Four spin-polarized electrons on Haldane's sphere at 2l = 7 with Coulomb repulsion in the n = 1 level

N = 4 spin-polarized electrons share the 8 orbitals of one Landau level on a sphere, a finite shell with l = 7/2. That is one flux quantum above the value 2l = (3/2) N of the conjugate Laughlin ν = 2/3 state. With n_m the number of pairs of angular momentum 2l − m (m odd), and Haldane's pseudopotentials V_m as coefficients,
H = 0.6127 n₁ + 0.5236 n₃ + 0.4213 n₅ + 0.3939 n₇.
These are the rounded values for 1/r (in units of e²/εℓ) in the n = 1 Landau level, with r the chord in magnetic lengths ℓ and radius √(5/2). There is no neutralizing background. Bound the ground-state energy E.

After allowing for any numerical error, bounds are rounded outwards (lower ones down, upper ones up), and the certificate's constant down. Gaps come from the printed numbers.

The 4 numbers n_m ≥ 0 sum to 6. Spread evenly over the pair states they give 3.252407, the mean energy of all 70 states. The occupations 00111100 of the L_z orbitals give E ≤ 3.117408. An unrestricted determinant (50 ms) gives E ≤ 3.117408. The best vector in 8 occupation states (8 ms) gives E ≤ 3.054851. Gaps to the best upper bound are given as shares of the 0.197556 gained below that mean.

Minimizing ⟨H⟩ over mean n_m, under conditions that every state obeys, bounds E from below. The rank-k density multipole has the square G_k = 4 + 2 Σ R_k(m) n_m ≥ 0, where the 6j symbol in R_k(m) = 8(−1)^m{7/2 7/2 7−m; 7/2 7/2 k} makes it a polynomial in x = (7 − m)(8 − m)/31.5 − 1: R₁ = x, R₂ = (63 x² + 2 x − 21)/40.
With G₁ alone, the minimum 3.006300 has n₁ = 2.5 and n₅ = 3.5, where R₁ ≈ 0.333, −0.810 and G₁ = 0. Dually, with rounded multipliers, every V_m ≥ 0.5568 + 0.1675 R₁, and Σ R_k n_m ≥ −2, so E ≥ 6·0.5568 − 2·0.1675 ≥ 3.005800.
Each row gives the bound, and the multipole that its minimum violates most, both from unrounded n_m.
conditions | E ≥ | gap | worst multipole | time
G_k, k ≤ 1 | 3.006300 | 25% | all ≥ 0 | <1 ms
Onsager's choice, subtracting the potential's own multipole expansion, gives 2.529078 (gap 266%).

A rounded certificate for the full linear program subtracts
0.0837 G₁
from H, leaving the constant −0.3348000 and pair energies ≥ 0.5568142. So E ≥ 6·0.5568142 − 0.3348000 ≥ 3.006085. The best trial state's excess of 0.048766 over that sits, by unrounded values, in n₃ (86%) and n₇ (14%). The unrounded certificate, which isn't printed, proves the stronger 3.006300.

For cubic O, O†O + OO† has no three-body part, so it constrains the n_m too. Its positivity for O = a†a†a† (T1: 6 blocks up to 1×1, 10 ms) gives 3.054849 (gap 0.0010%). Adding O = a†a†a (T2: 10 blocks up to 4×4, 30 ms) leaves the bound as it is. In all, 3.054849 ≤ E ≤ 3.054851, with the lower bound from the run with T1, whose own certificate isn't printed.

The mean n_m at each optimum, and the structure factor from all the unrounded n_m (uncertified):
m | x | spread evenly | linear program | + T1, T2 | best trial
1 | 0.33 | 2.79 | 2.50 | 2.17 | 2.17
3 | −0.37 | 1.93 | 0 | 1.50 | 1.50
5 | −0.81 | 1.07 | 3.50 | 0.83 | 0.83
7 | −1.00 | 0.21 | 0 | 1.50 | 1.50
G_k/4 for k = 1, …, 7, linear program: 0, 1.40, 0.27, 0, 1.76, 0.38, 0.18.
+ T1, T2: 0.00, 1.33, 0.00, 1.33, 0.00, 1.33, 0.00.
Best trial: 0.00, 1.33, 0.00, 1.33, 0.00, 1.33, 0.00.

Adding ⟨H⟩ ≤ 3.05487 (just above the upper bound) and extremizing each quantity proves that every ground state has 2.16 ≤ ⟨n₁⟩ ≤ 2.17, 1.49 ≤ ⟨n₃⟩ ≤ 1.51, 5.33 ≤ ⟨G₂⟩ ≤ 5.34 and G₁ ≤ 0.0005. As L(L + 1) = 15.75 G₁, its angular momentum is L = 0, out of a possible 8.